Casimir inequalities for the spin-1 Heisenberg ladder with unequal legs

Each cell n ∈ ℤ has spins aₙ and bₙ of length 1 (ħ = 1), and

H = Σₙ [4 aₙ·aₙ₊₁ + 2 bₙ·bₙ₊₁ + aₙ·bₙ].

Bound the ground-state energy per cell, e, in exact rationals by adding angular momenta.

Bounds and percentage ranges are rounded outwards (lower ends down, upper ends up), but a fraction's decimal after ≈ is rounded to the nearest. The gap and percentages come from the printed bounds.

Averaged over n, let x = ⟨aₙ·aₙ₊₁⟩, y = ⟨bₙ·bₙ₊₁⟩ and z = ⟨aₙ·bₙ⟩, so that e = 4x + 2y + z. A block here is two groups of spins, with one coupling inside each and one between them. The pairs in a group of total length A add up to [A(A + 1) − Σs(s + 1)]/2, and groups of lengths A ≥ B have a scalar product in [−B(A + 1), AB]. A block's lowest level is a linear inequality on the means, and a linear program combines these.

Single bonds give x ≥ −2, y ≥ −2 and z ≥ −2, so e ≥ −8 − 4 − 2 = −14.

Blocks of three spins:
- a₂·(a₁ + a₃) ≥ −1×(2 + 1), so x ≥ −3/2 (the last optimum had −2).
- b₂·(b₁ + b₃) ≥ −1×(2 + 1), so y ≥ −3/2 (was −2).
- b₂·(b₁ + a₂) ≥ −1×(2 + 1), so y + z ≥ −3 (was −4).
Then e = 4x + y + (y + z) ≥ −6 − 3/2 − 3 = −21/2 = −10.5. An optimal point is x = −3/2, y = −3/2, z = −3/2.

Blocks of four spins:
- b₂·(b₁ + a₂ + b₃) ≥ −1×(3 + 1), so 2y + z ≥ −4 (was −9/2).
Then e = 4x + (2y + z) ≥ −6 − 4 = −10. An optimal point is x = −3/2, y = −3/2, z = −1. Such blocks of five or six gain nothing in x, y and z alone.

All two-group blocks of up to six among seven consecutive spins (ordered a₁, b₁, a₂, …), with 10 unknowns, stay at −10.

From above, take products of blocks in which two groups at full length are coupled to their least total spin. The projection theorem gives the moments, and a bond between blocks has their product. Periods of 1, 2, 3 and 4 cells were searched.
- Single spins, repeated every two cells: point a₁, b₂ up and b₁, a₂ down. Then x = −1, y = −1 and z = −1, so e ≤ −7.
- Pairs: nothing lower was found.
- Up to five spins, repeated every four cells: couple a₁ + b₂ + a₃ (spin 3) with a₂ to total spin 2, pointing up, so that, for example, ⟨a₁·a₂⟩ = −4/3, ⟨aᶻ₁⟩ = 8/9 and ⟨aᶻ₂⟩ = −2/3; likewise b₃ + a₄ + b₅ with b₄, pointing down. Then x = (−2×4/3 − 2×64/81)/4 = −86/81, y = (−2×64/81 − 2×4/3)/4 = −86/81 and z = (−2×64/81 − 2×4/3)/4 = −86/81, so e ≤ −602/81 ≈ −7.4321.

Numerically, locally translation-invariant density matrices on 7 spins certify e ≥ −9.462 (0.5 s for the best cluster tried), and a matrix-product state of bond dimension 32 certifies e ≤ −8.989 (0.8 s). The gap between the rational bounds −10 and −602/81 is 2.57, about 29% of |e| ≈ 8.989. By the numerical bounds, the rational lower bound's own error is 20 to 40% of that gap.

The matrix-product state has x = −1.350, y = −1.342 and z = −0.905 (uncertified). Its excess over −10, which includes its own error, is the sum of each inequality's slack times its multiplier:

inequality | slack | multiplier | product
x ≥ −3/2 | 0.150 | 4 | 0.600
2y + z ≥ −4 | 0.411 | 1 | 0.411

These products, from the rounded means, add up to 1.011.

With coupling J on the z bonds, e = 4x + 2y + Jz. Other blocks then matter too:
- a₂·(a₁ + b₂ + a₃) ≥ −1×(3 + 1), so 2x + z ≥ −4.

J | optimal x, y, z | e ≥
0 to 3 | −3/2, −3/2, −1 | −9 − J
3 to 16 | −1, −1, −2 | −6 − 2J